Handy–Bessis bounds for a superconducting island with Josephson energy 2 sin φ + 20 cos 2φ + 8 sin 2φ

A superconducting island has H = 4n² + V in units of its charging energy e²/2C, with V = 2 sin φ + 20 cos 2φ + 8 sin 2φ. The phase φ has period 2π, and n = −i d/dφ counts Cooper pairs, with no cut-off. V has a local minimum of −23.5 at φ ≈ −1.38; a local minimum of −19.6 at φ ≈ 1.77; a local maximum of 21.2 at φ ≈ −2.97; a local maximum of 21.9 at φ ≈ 0.213. Bound the lowest level, E₀.

Bounds, including derived ones, are rounded outwards (lower ones down, upper ones up). Widths come from the printed numbers.

The lowest state has no node, so cₜ = ∫ψ cos tφ dφ and sₜ = ∫ψ sin tφ dφ are the moments of a positive measure. For a test function h, (H − E)h = R with
  R = −4h″ + (2 sin φ + 20 cos 2φ + 8 sin 2φ − E)h.
At E = E₀, ∫Rψ dφ = 0. Taking h = cos tφ and sin tφ gives
  10cₜ₊₂ + [4t² − E]cₜ + 10cₜ₋₂ + 4sₜ₊₂ + sₜ₊₁ − sₜ₋₁ − 4sₜ₋₂ = 0
  −4cₜ₊₂ − cₜ₊₁ + cₜ₋₁ + 4cₜ₋₂ + 10sₜ₊₂ + [4t² − E]sₜ + 10sₜ₋₂ = 0
With c₀ = 1, in terms of E, c₁, s₁ and c₂,
  s₂ = 0.125E − 0.25s₁ − 2.5c₂
  s₃ = (−20 − E − 192c₁ + 8Ec₁ + 90s₁ + 20Es₁ + 40c₂)/232
  c₃ = (16 − 5E − 496c₁ + 40Ec₁ − 246s₁ − 16Es₁ + 84c₂)/464
  s₄ = (−18400 − 4661E + 290E² − 4032c₁ + 168Ec₁ + 8618s₁ − 740Es₁ + 78212c₂ − 4872Ec₂)/26912
  c₄ = (−4830 + 469E − 29E² + 960c₁ − 40Ec₁ − 450s₁ + 16Es₁ − 18702c₂ + 1160Ec₂)/6728

Their Toeplitz matrix must be positive. Where that fails, some h has R > 0, which the integral above forbids at E₀. At E = −17,
  h = 2.3 − 0.4 cos φ + 2 sin φ − cos 2φ − 0.5 sin 2φ
  h″ = 0.4 cos φ − 2 sin φ + 4 cos 2φ + 2 sin 2φ
  R = 29.1 − 4.9 cos φ + 26 sin φ + 11 cos 2φ + 1.5 sin 2φ − 11.5 cos 3φ + 17.4 sin 3φ − 8 cos 4φ − 9 sin 4φ
R is positive, with minimum 0.69 at φ ≈ −1.41. As h > 0 too, the local energy E + R/h exceeds E, and E₀ > −17 (Barta).
At E = −12.5,
  h = 10.6 − 8 cos 2φ − 3 sin 2φ + cos 4φ + sin 4φ
  h″ = 32 cos 2φ + 12 sin 2φ − 16 cos 4φ − 16 sin 4φ
  R = 40.5 − 3 cos φ + 29.2 sin φ − 2 cos 2φ + 5.3 sin 2φ + 4 cos 3φ − 9 sin 3φ + 8.5 cos 4φ + 14.5 sin 4φ − cos 5φ + sin 5φ + 6 cos 6φ + 14 sin 6φ
R is positive, with minimum 0.75 at φ ≈ −1.41. Also h > 0, so E₀ > −12.5.
At E = −6,
  h = −10 + 10 cos 2φ + 4 sin 2φ − cos 4φ − sin 4φ
  h″ = −40 cos 2φ − 16 sin 2φ + 16 cos 4φ + 16 sin 4φ
  R = 56 + 4 cos φ − 30 sin φ + 6 cos 2φ + 2 sin 2φ − 5 cos 3φ + 11 sin 3φ + 14 cos 4φ + 10 sin 4φ + cos 5φ − sin 5φ − 6 cos 6φ − 14 sin 6φ
R is positive, with minimum 3.2 at φ ≈ 1.24. Here h < 0, so the local energy E + R/h is below E, and E₀ < −6.
The table has the best bounds found as more moments are used, each with an exactly checked h. Diagonalization guides the search for E. The interval's width is relative to the first excitation energy, E₁ − E₀ ≈ 3.59.

moments up to | matrix size | E₀ | width | seconds
harmonic 2 | 3 | [−23.6, 22.2] | 13 | 0.02
harmonic 4 | 5 | [−15.4, 0.4] | 4.4 | 0.02
harmonic 6 | 7 | [−12.2, −7.8] | 1.2 | 0.03
harmonic 8 | 9 | [−11.41, −11.20] | 0.058 | 0.04
harmonic 10 | 11 | [−11.3171, −11.3077] | 0.0026 | 0.05
harmonic 12 | 13 | [−11.31254, −11.31225] | 8.1×10⁻⁵ | 0.08
harmonic 14 | 15 | [−11.3124010, −11.3123950] | 1.7×10⁻⁶ | 0.1
harmonic 16 | 17 | [−11.31239804, −11.31239794] | 2.8×10⁻⁸ | 0.2

E₀ is concave in the coefficient of sin 2φ in V, with slope ⟨sin 2φ⟩. The same method gives E₀ ≥ −11.1903206 at 7.5 and E₀ ≥ −11.4415386 at 8.5. The chords to E₀ ≤ −11.31239794 at 8 put ⟨sin 2φ⟩ in [−0.259, −0.244], and diagonalization gives −0.251.

Let E* be the lowest level for V = sin φ + 20 cos 2φ + 8 sin 2φ. With test functions h,
  R = −4h″ + (sin φ + 20 cos 2φ + 8 sin 2φ − E)h
  10cₜ₊₂ + [4t² − E]cₜ + 10cₜ₋₂ + 4sₜ₊₂ + 0.5sₜ₊₁ − 0.5sₜ₋₁ − 4sₜ₋₂ = 0
  −4cₜ₊₂ − 0.5cₜ₊₁ + 0.5cₜ₋₁ + 4cₜ₋₂ + 10sₜ₊₂ + [4t² − E]sₜ + 10sₜ₋₂ = 0
  s₂ = 0.125E − 0.125s₁ − 2.5c₂
  s₃ = (−20 − E − 384c₁ + 16Ec₁ + 177s₁ + 40Es₁ + 40c₂)/464
  c₃ = (16 − 5E − 992c₁ + 80Ec₁ − 507s₁ − 32Es₁ + 84c₂)/928
At E = −17,
  h = 2.2 − cos 2φ − sin 2φ
  h″ = 4 cos 2φ + 4 sin 2φ
  R = 23.4 − 0.5 cos φ + 2.7 sin φ + 11 cos 2φ − 15.4 sin 2φ + 0.5 cos 3φ − 0.5 sin 3φ − 6 cos 4φ − 14 sin 4φ
R is positive, with minimum 1.2 at φ ≈ −1.43. Also h > 0, so E* > −17.
Moments up to harmonic 16 put E* in [−10.42060963, −10.42060952], and E* − E₀ in [0.89178831, 0.89178852].